A one-dimensional cluster A₃B₃ with contact forces

The real line holds three bosons A of mass 1 and three bosons B of mass 3. H = Σpᵢ²/2mᵢ + Σgᵢⱼδ(xᵢ − xⱼ) over 15 pairs (ħ = 1), where g(AA) = −3, g(AB) = −2 and g(BB) = 1. Is A₃B₃ stable, and where is the bottom E of its spectrum?

Decimal bounds, including those on the margin of stability, are rounded outwards (lower ones down, upper ones up). Percentages come from the printed bounds.

A pair of reduced mass μ has the cusp exp(−κ|x|), with κ = −μg: κ(AA) = 3 × 1/2 = 3/2, κ(AB) = 2 × 3/4 = 3/2 and κ(BB) = −1 × 3/2 = −3/2. So A₂ is bound at −½ × 3/2 × 3 = −9/4 and AB is bound at −½ × 3/2 × 2 = −3/2.

Hall–Post: the internal kinetic energy is the sum of the pairs' relative ones with weights (mᵢ + mⱼ)/12, and each weight divides that pair's energy. Dropping the BB repulsion leaves E ≥ −3 × (9/4)/(1/6) − 9 × (3/2)/(1/3) = −81.

Barta: E is at least the least Hψ/ψ of any positive ψ. The product ψ of the 15 cusps cancels every δ, and decays in each gap at the rate a = Σκ of the pairs spanning it. With vᵢ = −∂ᵢ ln ψ/mᵢ, the ten orderings up to reflection have
ordering | a | v | Hψ/ψ = −Σ½mv² | probability
AAABBB | 15/2, 12, 27/2, 6, 3/2 | −15/2, −9/2, −3/2, 5/2, 3/2, 1/2 | −105/2 | 25/1312
AABABB | 15/2, 12, 15/2, 6, 3/2 | −15/2, −9/2, 3/2, 3/2, 3/2, 1/2 | −93/2 | 45/1312
AABBAB | 15/2, 12, 15/2, 6, 3/2 | −15/2, −9/2, 3/2, 1/2, 9/2, 1/2 | −105/2 | 45/1312
AABBBA | 15/2, 12, 15/2, 6, 15/2 | −15/2, −9/2, 3/2, 1/2, −1/2, 15/2 | −141/2 | 9/1312
ABAABB | 15/2, 6, 15/2, 6, 3/2 | −15/2, 1/2, −3/2, 3/2, 3/2, 1/2 | −69/2 | 45/656
ABABAB | 15/2, 6, 15/2, 6, 3/2 | −15/2, 1/2, −3/2, 1/2, 9/2, 1/2 | −81/2 | 45/656
ABABBA | 15/2, 6, 15/2, 6, 15/2 | −15/2, 1/2, −3/2, 1/2, −1/2, 15/2 | −117/2 | 9/656
ABBAAB | 15/2, 6, 15/2, 6, 3/2 | −15/2, 1/2, −1/2, 3/2, 9/2, 1/2 | −81/2 | 45/656
BAAABB | 3/2, 6, 15/2, 6, 3/2 | −1/2, −9/2, −3/2, 3/2, 3/2, 1/2 | −33/2 | 225/656
BAABAB | 3/2, 6, 15/2, 6, 3/2 | −1/2, −9/2, −3/2, 1/2, 9/2, 1/2 | −45/2 | 225/656
The least value, in AABBBA, proves E ≥ −141/2 = −70.5000. The probabilities go as 1/Πa, and averaging gives E ≤ −4425/164 ≤ −26.9817.

The v need not be a gradient. Squaring ∂ᵢ + mᵢvᵢ proves E ≥ −max Σ½mv² whenever the separation speeds of two neighbours, before and after their exchange, add up to at least −2g: 6 for AA, 4 for AB and −2 for BB. The optimum rounds to this, with v reversed and negated in mirror images.
ordering | v | Σ½mv²
AAABBB | −6.59, −3.59, −0.59, 2.2, 1.2, 0.2 | 37.81215
AABABB | −6.77, −3.77, 0.21, 1.42, 1.91, 0.91 | 37.81155
AABBAB | −6.49, −3.49, 0.77, −0.23, 3.28, 1.7 | 37.833
AABBBA | −5.89, −2.89, 1.42, 0.42, −0.58, 5 | 37.8159
ABAABB | −6.71, −1.39, −1.37, 1.63, 2.27, 1.27 | 37.8258
ABABAB | −6.56, −1.07, −1.33, 0.38, 3.74, 2.08 | 37.8186
ABABBA | −6.13, −0.64, −0.95, 1.05, 0.05, 5.71 | 37.81365
ABBAAB | −6.07, −0.45, −1.45, 0.84, 3.84, 2.35 | 37.8893
BAAABB | −2.92, −4.24, −1.24, 1.76, 2.58, 1.58 | 37.8252
BAABAB | −2.7, −4.19, −1.19, 0.81, 3.99, 2.37 | 37.79065
In ABABBA, for instance, AB has 5.49 − 1.49 = 4 with BAABBA, BA has −0.31 + 4.31 = 4 with AABBBA, AB has 2 + 2 = 4 with ABBABA, BB has 2 × (−1) = −2 and BA has 5.66 − 1.66 = 4 with ABABAB. Hence E ≥ −37.8893.

For an upper bound, let the rate in a gap depend freely on the two groups that it separates: a = 6.6 for A–A₂B₃, 5 for B–A₃B₂, 10.9 for A₂–AB₃, 8.8 for AB–A₂B₂, 9.3 for B₂–A₃B, 12.8 for A₃–B₃ and 10.3 for A₂B–AB₂.
ordering | probability, rounded to sum to 1 | v | Σ½mv² | contacts Σga
AAABBB | 0.0678 | −6.6, −4.3, −1.9, 7/6, 43/30, 5/3 | 42.12 | −19.8 − 32.7 − 25.6 + 9.3 + 5 = −63.8
AABABB | 0.0842 | −6.6, −4.3, 0.2, 1, 43/30, 5/3 | 38.83 | −19.8 − 21.8 − 20.6 − 18.6 + 5 = −75.8
AABBAB | 0.0890 | −6.6, −4.3, 0.2, 0.5, 3.8, 5/3 | 42.85 | −19.8 − 21.8 + 10.3 − 17.6 − 10 = −58.9
AABBBA | 0.0674 | −6.6, −4.3, 0.2, 0.5, 11/15, 6.6 | 54.05 | −19.8 − 21.8 + 10.3 + 8.8 − 13.2 = −35.7
ABAABB | 0.1043 | −6.6, −11/15, −1.5, 1, 43/30, 5/3 | 31.46 | −13.2 − 17.6 − 30.9 − 18.6 + 5 = −75.3
ABABAB | 0.1103 | −6.6, −11/15, −1.5, 0.5, 3.8, 5/3 | 35.47 | −13.2 − 17.6 − 20.6 − 17.6 − 10 = −79
ABABBA | 0.0835 | −6.6, −11/15, −1.5, 0.5, 11/15, 6.6 | 46.67 | −13.2 − 17.6 − 20.6 + 8.8 − 13.2 = −55.8
ABBAAB | 0.1103 | −6.6, −11/15, −0.5, 1.5, 3.8, 5/3 | 35.47 | −13.2 + 8.8 − 20.6 − 26.4 − 10 = −61.4
BAAABB | 0.1377 | −5/3, −3.8, −1.5, 1, 43/30, 5/3 | 20.26 | −10 − 26.4 − 30.9 − 18.6 + 5 = −80.9
BAABAB | 0.1455 | −5/3, −3.8, −1.5, 0.5, 3.8, 5/3 | 24.27 | −10 − 26.4 − 20.6 − 17.6 − 10 = −84.6
The unrounded entries give E ≤ −34.8967, and sums of 3, 8 and 24 such functions, which lack in–out correlation between identical particles, give −35.2104, −35.3747 and −35.4868 (1.2 s).

Against E ≤ −35.4868, relative gaps are 128% for Hall–Post, 99% for Barta and 6.6% for the unrounded v, whose bound is −37.8239 (40 ms). Dropping the BB repulsion lowers that to −44.079. Uncertified, the optimum's multipliers (and the trial state) give probability 0.087 (0.131) to BAABAB, 0.077 (0.122) to BAAABB and 0.101 (0.112) to ABBAAB, the trial state's three likeliest orderings, while ⟨δ⟩ is 3.04 (2.95) for AA, 2.94 (2.81) for AB and 1.52 (2.07) for BB.

The same bound on the fragments gives thresholds of at least −28.8064 for B + A₃B₂, at least −18.9972 for B₂ + A₃B, at least −16.3145 for A + A₂B₃, at least −13.4115 for AB + A₂B₂, at least −10.3590 for A₂B + AB₂, −9 for A₃ + B₃ and at least −7.0404 for A₂ + AB₃. So A₃B₃ is stable, by at least 6.6804, or about 19% of |E|.